Lower bounds from spin-reflection positivity for an acyclic C₁₂H₁₄ non-Kekulé diradical in the Pariser–Parr–Pople model

The molecule is C₁₂H₁₄, with the SMILES [CH2]C=CC(=C)C(=C)C(C=C)=C[CH2]. Its 12 carbons, numbered in that order, have one π orbital each, and the 11 bonds are 1–2–3–4–5, 6–7, 8–9–10, 11–12, 4–6, 6–8 and 8–11. The Hamiltonian is H = −t Σ hᵢⱼ + U Σ nᵢ↑nᵢ↓ + Σ Vᵢⱼ(nᵢ − 1)(nⱼ − 1), where hᵢⱼ = Σσ (c†ᵢσ cⱼσ + h.c.) hops along a bond. Here t = 2.4 eV and U = 8 eV. The geometry is idealized as flat, with bonds of 1.4 Å and 120° angles; 1–2–3–4, 2–3–4–6, 3–4–6–8, 4–6–8–9, 6–8–9–10 and 6–8–11–12 are trans. The last sum has each pair of atoms once. At r Å apart, Vᵢⱼ is the screened form U/(2√(1 + 0.6117r²)) rounded to 0.01 eV, which at the shortest distances gives 2.70 eV at 1.40 Å, 1.87 eV at 2.42 Å and 1.66 eV at 2.80 Å.

E(M) is the lowest energy of this finite lattice model with 12 π electrons and Sᶻ = M, that is, with total spin at least M. We certify these energies and the spin gap.

Bounds are rounded outwards (lower ones down, upper ones up), unless marked ≈. Differences and percentages come from the printed numbers, and errors marked < are rounded up.

Atoms 1, 3, 5, 6, 9 and 11 form one sublattice, against six in the other, and we start from half the difference, M = 0. Exchange particles and holes for the down spins, with a sign on one sublattice. A state becomes a 924×924 matrix W, indexed by the occupations a of six up electrons and b of six down holes. H acts as L(W) = TW + WT + D∘W, where T is the spinless hopping, ∘ multiplies entries, and D(a, b) = ½Σᵢⱼ Vᵢⱼ(aᵢ − bᵢ)(aⱼ − bⱼ) with Vᵢᵢ = 8 eV. Moving one electron from atom 1 to 2 costs D = 8 − 2.7 = 5.3 eV. The matrix V has no eigenvalue below 4.60 eV, so the cross term −a·Vb is minus a Gram matrix.

Replacing a Hermitian W by |W| can't raise that term and changes no other, so some lowest state has W₀ ⪰ 0 (Lieb). If W ≻ 0 and L(W) ⪰ eW, then E(0) tr(W₀W) = tr(W₀L(W)) ≥ e tr(W₀W). This matrix form of Barta's bound needs only 924×924 factorizations for 853,776 amplitudes. The Hückel levels are ±5.332, ±4.157, ±2.976, ±2.400, ±1.743 and 0 (twice) eV. W = 1 has L(W) = 2T, so the lowest six give e ≈ 2×(−16.608) = −33.216 eV. The best determinant found gives −18.82187 eV and a converged Lanczos vector −20.82972 eV. Errors below are measured from the latter, as shares of the correlation energy between the two, 2.00785 eV.

The matrix exp(−βT) is a projected spin-density-wave state, and multiplying its entries by exp(−gD), a Jastrow factor, keeps it positive (β and g are in 1/eV). With tr W² = 1 and δ = 10⁻⁷ added to the diagonal, the largest e and the Rayleigh quotient bracket E(0) (a dash is below −100):

β | g = 0 | g = 0.02 | g = 0.05 | g = 0.07 | g = 0.1
0.2 | [−23.4, −16.9] | [−23.9, −16.2] | [−24.8, −15.0] | [−25.3, −14.1] | [−26.1, −12.7]
0.4 | [–, −19.3] | [−56, −19.6] | [−22.3, −19.6] | [−22.4, −19.2] | [−23.2, −18.3]
0.5 | [–, −19.2] | [−85, −19.85] | [−27.4, −20.20] | [−21.9, −20.09] | [−22.6, −19.4]
1 | [–, −18.1] | [–, −19.1] | [−55, −20.19] | [−38, −20.52] | [−29.0, −20.51]
2 | [–, −17.5] | [–, −18.6] | [−81, −19.8] | [−65, −20.24] | [−52, −20.39]
5 | [–, −17.4] | [–, −18.5] | [–, −19.7] | [–, −20.19] | [–, −20.35]

The best lower bound here, at β = 0.5 and g = 0.07, errs by 53%, and the best upper bound, at β = 1 and g = 0.07, by 15%. The latter state's own lower bound is worse than that of W = 1. Lanczos vectors grown from W = 1 needn't be positive, so δ is tuned for their lower bounds.

steps | least eigenvalue of W | δ | E(0) ≥ | error | E(0) ≤ | error
4 | −0.03 | 0.1 | −26.57 | 286% | −16.906 | 195%
8 | −0.007 | 0.03 | −23.38 | 127% | −20.444 | 19%
12 | −0.009 | 0.1 | −25.80 | 248% | −20.790 | 2.0%
16 | −8×10⁻⁴ | 0.01 | −24.43 | 179% | −20.8270 | 0.14%
24 | −3×10⁻⁵ | 3×10⁻⁴ | −22.31 | 74% | −20.82972 | <0.0005%
32 | −2×10⁻⁶ | 10⁻⁵ | −20.901 | 3.6% | −20.82972 | <0.0005%

After 96 Lanczos steps, W's eigenvalues begin 0.605, 0.604, 0.179, 0.167 and 0.138, and six of the 924 are below 10⁻⁷. With δ = 10⁻⁹ it proves −20.82974 ≤ E(0) ≤ −20.82972 eV, in 11 s. Other sectors go the same way.

M | size of W | free electrons | E(M) ≥ | E(M) ≤ | E(M) − E(M − 1)
0 | 924 | −33.216 | −20.8298 | −20.8297 | –
1 | 792 | −33.216 | −20.7547 | −20.7546 | [0.0750, 0.0752]
2 | 495 | −29.730 | −18.5872 | −18.5871 | [2.1674, 2.1676]
3 | 220 | −24.930 | −15.6129 | −15.6128 | [2.9742, 2.9744]
4 | 66 | −18.978 | −11.8863 | −11.8862 | [3.7265, 3.7267]
5 | 12 | −10.664 | −6.6824 | −6.6823 | [5.2038, 5.2040]
6 | 1 | 0.000 | 0.0000 | 0.0000 | [6.6823, 6.6824]

So the ground state is a singlet, and the lowest state of higher spin is 0.0750 to 0.0752 eV above it, against 0.000 eV for free electrons.